Weighted clusters for the spin-1 bilinear-biquadratic model on the simple cubic lattice, b = 1.5

Spins 1 sit on the infinite simple cubic lattice. Its 3D cell has one site (A), and A(1,0,0) is A shifted by (1,0,0) cells. Each cell's three bonds are equivalent, with J = 1: A–A(1,0,0), A–A(0,1,0), A–A(0,0,1).
H = Σ J [Sᵢ·Sⱼ + b (Sᵢ·Sⱼ)²] counts each bond once, with b = 1.5 and ħ = 1. Bound the ground-state energy per site, e.

Bounds are rounded outwards (lower ones down, upper ones up), and a tiny safety margin can shift even round values. Gaps and percentages come from the printed numbers.

Let c be the mean of ⟨S·S⟩ over the bonds and q that of ⟨(S·S)²⟩ over the bonds. Then e = 3c + 4.5 q. One bond has S·S = −2, −1, 1 at total spin 0, 1, 2, with levels 4, 0.5, 2.5. Term by term, e ≥ 3 × 0.5 = 1.5000.

Any state bounds e from above. These repeat a unit along the given cell vectors, perhaps with commuting or disjoint gates on top, so that interval arithmetic can evaluate them on the infinite lattice.
optimized unit | repeated by | e ≤
two unentangled spins | (1,1,0) (1,0,1) (0,1,1) | 4.5 + 10⁻⁶
one 9-site cluster | (2,−1,0) (1,0,2) (0,2,−1) | 4.2703
one 9-site cluster joined by three 3-site gates | (2,−1,0) (1,0,2) (0,2,−1) | 4.1729

For Anderson's cluster bound, spread one cell's total couplings, 3 for c and 4.5 for q, over the matching terms in a cluster, to make an operator W. Averaged over its symmetry copies, ⟨W⟩ = e in the ground state, so e ≥ λ for its lowest eigenvalue λ. The weights can be tuned, and other terms added with weights that cancel over equivalent places, since neither changes that average. These are six of 21 clusters tried with tuned weights, each the best trade-off of bound and simplicity in its size range, except V, picked as a weaker contrast:
I, a square: A, A(1,0,0), A(1,1,0), A(0,1,0)
II, A with four of its six neighbours: A, A(0,1,0), A(0,−1,0), A(0,0,1), A(0,0,−1)
III, A with its six neighbours: A, A(1,0,0), A(−1,0,0), A(0,1,0), A(0,−1,0), A(0,0,1), A(0,0,−1)
IV, A with its six neighbours and one further site: A, A(−1,0,0), A(1,0,0), A(−2,0,0), A(0,1,0), A(0,−1,0), A(0,0,1), A(0,0,−1)
V, a hexagon with two of its 20 neighbours: A, A(1,0,0), A(1,1,0), A(1,1,1), A(0,1,1), A(0,0,1), A(0,1,0), A(1,0,1)
VI, A with its six neighbours and two further sites: A, A(−1,0,0), A(1,0,0), A(−2,0,0), A(2,0,0), A(0,1,0), A(0,−1,0), A(0,0,1), A(0,0,−1)

The table has certified lower bounds on e, with the number of free weights in brackets. The gap is from a row's best bound to the best trial state's energy, relative to 1.8271, that state's depth below the infinite-temperature energy 6.
cluster | sites | bonds | equal weights | tuned weights | added pair terms | added four-site terms | gap | seconds
I | 4 | 4 | 3.0894 | none free | none free | none free | 59% | <0.1
II | 5 | 4 | 2.9999 | none free | none free | none free | 64% | <0.1
III | 7 | 6 | 3.4999 | none free | none free | none free | 37% | 0.1
IV | 8 | 7 | 3.2829 | 3.5198 (6) | 3.5246 (14) | 3.5263 (30) | 35% | 2
V | 8 | 12 | 3.4325 | none free | none free | none free | 41% | <0.1
VI | 9 | 8 | 3.0822 | 3.5225 (4) | 3.5297 (10) | not run | 35% | 1
On VI, tuned weights close 40% of the gap from 3.0822 and added pair terms 0.66%. The 4 sites of I beat the 5 of II by 0.0895.

Number the sites of IV from 1 to 8. Each row's terms share its weight evenly.
for | terms | equal weight | mean in a ground state of that W | tuned weight
c | 1–2 | 3/7 | −0.206 | 0.517
c | 1–3 | 3/7 | −0.374 | 0.492
c | 1–5, 1–6, 1–7, 1–8 | 12/7 | −0.374 | 1.966
c | 2–4 | 3/7 | −0.976 | 0.025
q | 1–2 | 9/14 | 1.020 | 1.014
q | 1–3 | 9/14 | 1.024 | 0.637
q | 1–5, 1–6, 1–7, 1–8 | 18/7 | 1.024 | 2.546
q | 2–4 | 9/14 | 1.000 | 0.303
Equal weights let c be −0.976 on 2–4 but −0.206 on the equivalent 1–2. Tuning gives these two terms the weights 0.025 and 0.52, and both means become −0.339 in a mixture of the tuned W's lowest states. For total Sᶻ = 0, 1, 2, 3, 4, W's lowest levels are 3.5194, 3.5194, 3.5606, 3.5789, 3.6759, and no other sector goes below the least of them. With these rounded weights, interval Cholesky factorization proves W ≥ 3.5194, so e ≥ 3.5194. The table's 3.5198 comes from a separate certificate, with the weights tuned to seven decimals.

The best lower bound is the table's entry for VI with added pair terms, whose certificate isn't printed. So 3.5297 ≤ e ≤ 4.1729, which is 0.3271 to 0.9703 below the unentangled state's 4.5. Diagonalizing 12 sites with periods (2,−1,−1) (1,2,0) (1,0,2) gives an uncertified 3.7719.
uncertified mean | optimum of cluster VI | best trial state | difference × coefficient in e
c | −0.3426 | −0.1886 | 0.4620
q | 1.0128 | 1.0530 | 0.1809
The last column adds up to 0.6429, which differs from cluster VI's gap of 0.6432 owing to rounding.

Retuning cluster IV, without added terms, at other values of b gives these bounds, beside its uncertified means:
b | e ≥ | c | q
0 | −3.5001 | −1.17 | 2.18
0.5 | −0.3253 | −1.12 | 2.03
1 | 1.9999 | −0.50 | 1.16
2 | 5.0281 | −0.33 | 1.00
2.5 | 6.5327 | −0.33 | 1.00
3.5 | 9.5377 | −0.32 | 1.00
Used as a trial state at another b, the original ground state has energy e + (3q)(b − 1.5), which can't be below that row's bound. Since e ≤ 4.1729, b = 1 gives q ≤ (1.9999 − 4.1729)/(−1.5) ≤ 1.449.